Ground-state energy of soft matter on a line with the soft-core repulsion 1/(1 + (r/0.55)⁸)

Identical classical particles lie on a line at mean density 1, with the pair energy v(r) = 1/(1 + (r/0.55)⁸). They may coincide. Bound e₀, the infimum of the energy per particle e over all periodic configurations, with any cell and any number of particles in it.

Bounds are rounded outwards (lower ones down, upper ones up). Unless stated otherwise, gaps come from the printed bounds, and shares of the gap are rounded so that they add up.

Poisson summation gives, for any smooth and rapidly falling radial h,
e = [ĥ(0) − h(0)]/2 + ½ Σ n (v − h)(r) + ½ Σ m ĥ(k),
where n is the mean number of partners at distance r, m ≥ 0 is the Bragg intensity at |k| > 0 (1 for each reciprocal vector of a lattice), and transforms use exp(−2πik·x). The first term is Cohn and Kumar's bound if h ≤ v and ĥ ≥ 0. Numerically v̂(0) = 1.129, and v̂ dips to −0.15 at k = 1.25, so h = v isn't allowed. The evenly spaced crystal has its first Bragg shell at 1.000, and putting that at the dip would take (1.000/1.25) = 0.80 particles per site.

The best trial crystal from a wider scan, and four of its rivals, with each pair on a site costing v(0) = 1. Both v and e use the unrounded r, and e covers all shells, with the tail bounded.
crystal | per site | first three r (n) on other sites | v(r) | e, at most
evenly spaced | 1 | 1 (2), 2 (2), 3 (2) | 0.00830, 3.27×10⁻⁵, 1.28×10⁻⁶ | 0.00833800252
evenly spaced | 2 | 2 (4), 4 (4), 6 (4) | 3.27×10⁻⁵, 1.28×10⁻⁷, 5.0×10⁻⁹ | 0.501
evenly spaced | 3 | 3 (6), 6 (6), 9 (6) | 1.28×10⁻⁶, 5.0×10⁻⁹, 1.9×10⁻¹⁰ | 1.001
evenly spaced | 4 | 4 (8), 8 (8), 12 (8) | 1.28×10⁻⁷, 5.0×10⁻¹⁰, 1.9×10⁻¹¹ | 1.51
evenly spaced | 5 | 5 (10), 10 (10), 15 (10) | 2.1×10⁻⁸, 8.4×10⁻¹¹, 3.3×10⁻¹² | 2.01

A certificate of degree 3. With x = πr² and y = πk², the transform takes x, x², x³ times e⁻ˣ to 0.5 − y, 0.75 − 3y + y², 1.875 − 11.25y + 7.5y² − y³ times e⁻ʸ. So
h = (0.1136 + 0.02739x + 0.02105x² − 0.006944x³) e⁻ˣ has
ĥ = (0.1300625 − 0.01242y − 0.03103y² + 0.006944y³) e⁻ʸ.
Interval arithmetic proves h ≤ v and ĥ ≥ 0. It's nearly tight at r = 1 (v = 0.008304, h = 0.008301) and k = 1 (ĥ = 4.2×10⁻⁶). With ĥ(0) = 0.13006 it gives e₀ ≥ 0.00823.

Higher degrees, verified in the same way, with the best of five widths. Gaps are relative to the upper bound. The shells (uncertified) are the first with a weight over 0.001 in the relaxed optimum, the cheapest n, m ≥ 0 that obey Poisson's formula to that degree. No configuration need have them.
degree | x/πr² | r (n) | k (m) | lower bound | gap | seconds (for that width)
3 | 1 | 1.002 (2.02) | 1.002 (2.02) | 0.008235 | 1.2% | 0.06
7 | 0.5 | 1 (2), 2 (2), 3.005 (2.05) | 1 (2) | 0.008337651 | 0.0042% | 0.1
15 | 0.5 | 1 (2), 2 (2), 3 (2) | 1 (2), 2 (2) | 0.0083379763 | 0.00031% | 0.2
27 | 0.5 | 1 (2), 2 (2), 3 (2) | 1 (2), 2 (2) | 0.0083380001 | 2.9×10⁻⁵% | 0.5
41 | 0.5 | 1 (2), 2 (2), 3 (2) | 1 (2), 2 (2) | 0.00833800157 | 1.1×10⁻⁵% | 1.3
So 0.00833800157 ≤ e₀ ≤ 0.00833800252.

The gap, from unrounded values, shell by shell in the best trial state:
shell | n or m | share of gap
r = 1 | 2 | 1.1%
r = 2 | 2 | 1.1%
r = 3 | 2 | 1.0%
k = 1 | 2 | 1.5%
k = 2 | 2 | 1.4%
k = 3 | 2 | 1.1%
Farther shells supply 92.8%.

The last h also proves e₀ ≥ 0.06615266924ρ − 0.05781466767 at every density ρ.